Choosing moments to bound the energy of a ring of 16 sites in the attractive Hubbard model

The 16 sites have one orbital each, and the 16 bonds are 1–2–…–16 and 1–16. The Hamiltonian is H = −t Σ hᵢⱼ + U Σ nᵢ↑nᵢ↓, where hᵢⱼ = Σσ (c†ᵢσ cⱼσ + h.c.) hops along a bond. Here t = 1 and U = −2, so energies are in units of t.

E₀ is the lowest energy of this finite lattice model with eight electrons. Which of 12 families of constraints raise a lower bound on it most cheaply?

Bounds are rounded outwards (lower ones down, upper ones up). Unless stated otherwise, gaps and percentages come from the printed numbers.

The one-electron levels are ±2, ±1.848 (twice), ±1.414 (twice), ±0.765 (twice) and 0 (twice), so eight free electrons leave an open shell, with two in the two orbitals at −1.414, at a total of −14.22. With the interaction, the best determinant found gives E₀ ≤ −16.346, and a matrix-product state of bond dimension 200 gives E₀ ≤ −17.257. Their difference, 0.911, serves as the correlation energy.

A ground state makes the matrix ⟨A†B⟩ positive semidefinite for A, B in any list of operators, and has ⟨A†(Σnᵢ − 8)⟩ = 0, so the least ⟨H⟩ under these conditions is a lower bound. The first list has 1, cᵢσ, nᵢ, nᵢ↑nᵢ↓, cᵢ↑cᵢ↓, the spins Sᵢ and their adjoints. Averaging over spin rotations and the 32 permutations of the sites that preserve H leaves 50 unknown moments, and the bound is −22.220, which up to rounding is the free value plus U for four pairs. No state has the optimal moments found. They make site 1 empty, single and double with probabilities p₀ = 0.750, p₁ = 0.000 and p₂ = 0.250, for which Cauchy–Schwarz limits √(⟨h₁₂⟩² + ⟨h₁,₁₆⟩²) to √(8p₁)(√p₀ + √p₂) = 0.00, yet they have √(0.889² + 0.889²) = 1.26.

At site 1 the equations of motion are
  [c₁↑, H] = −c₂↑ − c₁₆↑ − 2n₁↓c₁↑,
  [n₁↓c₁↑, H] = −2n₁↓c₁↑ − (n₁↓c₂↑ − S⁻₁c₂↓ + c†₂↓c₁↑c₁↓) − (n₁↓c₁₆↑ − S⁻₁c₁₆↓ + c†₁₆↓c₁↑c₁↓).
They suggest some of these 12 candidates, each taken together with adjoints, spin-rotated images and i ↔ j:
- Hubbard operators: nᵢ↓cᵢ↑ on the 16 sites
- singlet pairs: cᵢ↑cⱼ↓ − cᵢ↓cⱼ↑ on the 16 bonds
- triplet pairs: cᵢ↑cⱼ↑ on the 16 bonds
- spin-dressed electrons: Sᶻᵢcⱼ↑ + S⁻ᵢcⱼ↓ on the 16 bonds
- charge-dressed electrons: nᵢcⱼ↑ on the 16 bonds
- pair-dressed holes: c†ⱼ↓cᵢ↑cᵢ↓ on the 16 bonds
- exchange operators: Sᵢ·Sⱼ on the 16 bonds
- assisted hops: Σσ (nᵢ,−σ − ½)c†ᵢσ cⱼσ on the 16 bonds
- distant charge dressings: nᵢcₖ↑ on the 16 pairs i, k two bonds apart
- distant pair dressings: c†ₖ↓cᵢ↑cᵢ↓ on the 16 pairs i, k two bonds apart
- three-site operators: the spin-½ parts of c†cc, one factor per site, on the 16 connected triples
- three-site density matrices: ρ ⪰ 0 on the 16 connected triples

Each round tries every candidate left. The table gives the share of the remaining gap that it closes, and in brackets the moments that it adds. Of those that close at least 2% and a third of the round's largest share, the best per added moment is kept. A row ends when its family is kept. We stop after six rounds. Figures for sets whose bounds aren't printed use unrounded values.

candidate | round 1 | round 2 | round 3 | round 4 | round 5 | round 6
Hubbard operators | 83% (16)
singlet pairs | 0% (16) | 0% (15) | 0% (15) | 0% (13) | 0% (13) | 1% (12)
triplet pairs | 0% (8) | 0% (8) | 0% (8) | 0% (7) | 0% (7) | 0% (7)
spin-dressed electrons | 44% (39) | 46% (51) | 14% (77) | 12% (70) | 19% (96) | 16% (121)
charge-dressed electrons | 0% (39) | 53% (51)
pair-dressed holes | 0% (38) | 5% (51) | 15% (77) | 21% (70)
exchange operators | 0% (22) | 0% (22) | 0% (22) | 0% (19) | 0% (19) | 0% (19)
assisted hops | 40% (78) | 0% (75) | 0% (73) | 0.2% (64) | 0% (64) | 0% (64)
distant charge dressings | 0% (39) | 1% (51) | 10% (75) | 7% (74) | 9% (100) | 15% (122)
distant pair dressings | 0% (38) | 4% (51) | 5% (80) | 5% (76) | 21% (101)
three-site operators | 0% (198) | 4% (239) | 19% (319) | 30% (306) | 32% (380) | 28% (454)
three-site density matrices | 79% (46) | 26% (42) | 9% (35)

round | added | moments | largest block | seconds for the kept set | E₀ ≥ | gap/correlation energy
1 | Hubbard operators | 66 | 8 | 0.07 | −18.078 | 90%
2 | charge-dressed electrons | 117 | 16 | 0.2 | −17.642 | 42%
3 | three-site density matrices | 152 | 16 | 0.2 | −17.609 | 39%
4 | pair-dressed holes | 222 | 24 | 0.4 | −17.535 | 31%
5 | distant pair dressings | 323 | 32 | 0.7 | −17.477 | 24%
6 | spin-dressed electrons | 444 | 40 | 1.9 | −17.442 | 20%

The charge-dressed electrons work together with the Hubbard operators: they raise the bound by under 0.001 in round 1, but by 0.436 in round 2. Once the Hubbard operators are in, the gain from three-site density matrices falls from 3.939 to 0.217. Leaving one family out of the final set multiplies its gap by 1.37 (Hubbard operators), 1.29 (charge-dressed electrons), 1.13 (three-site density matrices), 1.33 (pair-dressed holes), 1.22 (distant pair dressings) and 1.19 (spin-dressed electrons).

Here are some uncertified moments of the optima found, beside the symmetry-averaged trial state's. Spin correlations are left out where the energy needn't fix them yet.

moment | round 1 | round 2 | round 6 | trial state
⟨n₁↑n₁↓⟩ | 0.148 | 0.134 | 0.129 | 0.126
⟨h₁₂⟩ | 0.834 | 0.835 | 0.833 | 0.826
⟨S₁·S₂⟩ | – | – | −0.067 | −0.066

With the multipliers checked in interval arithmetic, the families kept give −17.442 ≤ E₀ ≤ −17.257. For other values of U, here is the bracket with the first list and Hubbard operators, and the share of it that one more family closes.

U | −8 | 1 | 2 | 4 | 8 | 16
E₀ ≤ | −35.551 | −13.411 | −12.822 | −12.065 | −11.349 | −10.849
E₀ ≥ | −36.464 | −13.827 | −13.640 | −13.469 | −13.343 | −13.265
singlet pairs | 0% | 0% | 0% | 0% | 0% | 0%
triplet pairs | 0% | 0% | 0% | 0% | 0% | 0%
spin-dressed electrons | 39% | 55% | 57% | 58% | 57% | 55%
charge-dressed electrons | 70% | 42% | 42% | 40% | 37% | 35%
pair-dressed holes | 15% | 2% | 1% | 0.4% | 0.1% | <0.1%
exchange operators | 0% | 0% | 0% | 0% | 0% | 0%
assisted hops | <0.1% | 8% | 19% | 35% | 52% | 67%
distant charge dressings | 11% | 1% | 1% | 1% | 0.4% | 0.3%
distant pair dressings | 5% | 2% | 1% | 0.4% | 0.1% | <0.1%
three-site operators | 3% | 16% | 21% | 24% | 22% | 20%
three-site density matrices | 65% | 17% | 31% | 44% | 53% | 58%